The dipole polarizability of a harmonic well with a repulsive 1/r² core, in two dimensions

One particle moves in the 2D continuum with H = −½∇² + V and V = 18/r² + r²/2. The positive function ψ = r⁶ exp(−r²/2) solves Hψ = Eψ with E = 7, and so is the ground state. For W = r cos φ, bound α = 2⟨Wψ|(H − E)⁻¹|Wψ⟩/⟨ψ|ψ⟩ from both sides, using only averages in ψ. Bounds are rounded outwards. Widths are taken from the printed bounds; other table entries, intermediate steps and diagnostics use unrounded values.

As an exception, percentages come from the printed numbers.

The density ψ² has ⟨r²⟩ = 7 and ⟨r⁴⟩ = 56. With u = rψ′/ψ, ⟨u²⟩ = 8, ⟨u²r²⟩ = 84 and ⟨u²r⁴⟩ = 1008, and by parts ⟨2urᵏ⟩ = −(k + 2)⟨rᵏ⟩. The angular factor Y = cos φ has mean square 1/2, and −r²∇²Y = Y.

For a trial response Fψ, the energy above E is ½⟨|∇F|²⟩, so Hylleraas's principle reads α ≥ ⟨4FW − |∇F|²⟩. With F = f(r)Y this is (1/2)⟨4fr − f′² − f²/r²⟩. The best multiple of r gives Kirkwood's α ≥ (1/2)×14²/2 = 49. Adding r³ gives the matrix [2, 28; 28, 560] and source v = (14, 112), so f = 14r − r³/2 and α ≥ (1/2)×140 = 70.

From above, take any flow J that carries the induced charge, −∇·(ψ²J) = 2ψ²W. Then ⟨4FW − |∇F|²⟩ = ⟨|J|² − |J − ∇F|²⟩, so α ≤ ⟨|J|²⟩ (Thomson's principle), with no need for a gap. For J = aY r̂ + br∇Y, any a(r) fixes b = 2r² + ra′ + (1 + 2u)a, and α ≤ (1/2)⟨a² + b²⟩. A purely angular flow gives α ≤ 2⟨r⁴⟩ = 112. For a = c, the bound is (1/2)[224 − 2×42c + Bc²], with B = 4×8 − 2 = 30. At c = 7/5 it is α ≤ 413/5 = 82.6. Two terms have B = [30, 252; 252, 2576] and the source 3v, so a = 70/41 − 3r²/82 and α ≤ 3374/41 ≈ 82.293.

With n terms on each side (powers 1, 3, 5, 7, … in f, and one lower in a):
n | ms | α ≥ | α ≤ | width/α
1 | 1 | 49.0 | 82.6 | 41%
2 | 1 | 70.0 | 82.3 | 15%
3 | 3 | 77.6 | 82.3 | 5.7%
4 | 6 | 80.3 | 82.3 | 2.4%
6 | 17 | 81.75 | 82.20 | 0.55%
8 | 36 | 82.05 | 82.20 | 0.18%
12 | 84 | 82.169 | 82.191 | 0.027%

Before rounding, the width is exactly ⟨|J − ∇F|²⟩. The flow accounts for 1.2% of it at n = 1 and 0.98% at n = 2. Kirkwood's value, 49, is 40% too low. Read backwards with the last row, Unsöld's α ≤ 2⟨W²⟩/Δ limits the gap Δ from E to this channel's spectrum to at most 0.08520.